Ground-state energy of a 2:1 mixture of point ions with Z = 1 and 3 in 3 dimensions

Classical point ions of the species P and Q, with charges Z = 1 and 3, fill space in the proportions 2:1. The pair energy is Z_i Z_j/r. A rigid background of charge density −1 neutralizes them, so a formula unit takes the volume 5. Bound E₀, the infimum of the energy per formula unit P₂Q over all periodic arrangements, with any cell.

Bounds are rounded outwards (lower ones down, upper ones up). Gaps and other differences come from the printed bounds.

Spread each charge over a ball of radius a. That can only lower the repulsions, and the smeared system's field energy is nonnegative. Undoing the self-energy and the change in the background's attraction leaves −3Z²/(5a) − 2πZa²/5 per particle (Onsager, Lieb and Narnhofer). With one radius for all, the best volume is ΣZ²/ΣZ = 11/5, so a = 0.8068 and E₀ ≥ −12.271 (bounds use the unrounded a). It's better to let each cover just the background that it neutralizes, which gives −0.9Z²/a:
species | a | bound per particle | number
P | 0.62035 | −1.450793 | 2
Q | 0.89470 | −9.053312 | 1
The sum is E₀ ≥ −11.9549.

Neutral crystals can coexist as thick slabs, and their energies add. The table gives Ewald energies per particle. It has the pure crystals and the best compounds tried (overall or for this composition), whose free parameters are tuned within a range.
formula | structure type | if unmixed | change | value, at most
P | bcc | – | – | −1.44423
Q | bcc | – | – | −9.01236
PQ | CsCl | −5.22830 | 0.0021 | −5.22624
PQ₂ | MoSi₂ (c/a = 3.48) | −6.48965 | 0.0016 | −6.48803
P₂Q | AlB₂ (c/a = 1.08) | −3.96694 | 0.0020 | −3.96494
P₂Q | MgCu₂ | −3.96694 | 0.012 | −3.95517
P₂Q | MoSi₂ (c/a = 2.6) | −3.96694 | 0.019 | −3.94789
P₅Q | CaCu₅ (c/a = 0.71) | −2.70559 | −0.0021 | −2.70768
P₁₃Q | NaZn₁₃ | −1.98481 | 0.00018 | −1.98463
The lowest combination with the right composition is (3/5) Q + (2/5) P₅Q, with E ≤ −11.9058. Here P₅Q is P6/mmm with a = 2.356 and c/a = 0.706, Q at (0, 0, 0), P at (1/3, 2/3, 0) and (1/2, 0, 1/2). This state is 0.0491 above the better smearing bound. Overlaps account (from unrounded values) for 7.9% (P–P), 3.8% (P–Q) and 16.4% (Q–Q), and field energy for the rest.

More generally, replace each pair energy by a smooth h_ij(r) that is no larger. If the matrix of Fourier transforms ĥ_ij(k) is positive semidefinite, the sum of h over all pairs and self-pairs is a sum of squares over k, so keeping k = 0 alone gives E₀ ≥ [Σ n_i n_j ∫(h_ij − v_ij)/5 − Σ n_i h_ii(0)]/2, where n = 2, 1 and v_ij is the true pair energy. A semidefinite program takes h_ij as a Gaussian-smoothed pair energy plus a polynomial in r² times a Gaussian, and interval arithmetic verifies it. Its dual is the relaxed optimum, a set of neighbour shells (uncertified, and counted only above 0.02 neighbours) that no crystal need have. The uniform balls aren't among these functions, which is why a low degree can do worse. The table has the nearest shell of each kind of pair. Gaps are relative to the size of the upper bound.
method | P around P | Q around P | Q around Q | lower bound | gap | seconds (per Gaussian width)
one radius | – | – | – | −12.271 | 3.1% | –
own radii | – | – | – | −11.9549 | 0.41% | –
degree 3 | 14.9 at 1.21 | 2.04 at 1.44 | 12.5 at 1.68 | −11.9907 | 0.71% | 0.6
degree 7 | 5.86 at 1.14 | 5.49 at 1.40 | 7 at 1.67 | −11.9436 | 0.32% | 0.9
degree 15 | 4.69 at 1.13 | 6.02 at 1.40 | 5.95 at 1.66 | −11.9370 | 0.26% | 1.8
degree 25 | 4.58 at 1.13 | 6.08 at 1.40 | 5.87 at 1.66 | −11.9368 | 0.26% | 2.5
So −11.9368 ≤ E₀ ≤ −11.9058. For comparison, Q has 8 Q around Q at 1.57; P₅Q has 4.8 P around P at 1.07, 1.2 Q around P at 1.36 and 2 Q around Q at 1.66.

Do the species mix? For one species with Z = 1 at density 1, the same method proves an energy ε of at least −1.44811 per particle. By scaling, a fully separated state, whatever its crystals, has E ≥ Σ n Z^(5/3) ε ≥ −11.9328, and the pure crystals above give E ≤ −11.9008. No trial state here is below −11.9328, so the bounds only show that mixing saves at most 0.036 per formula unit.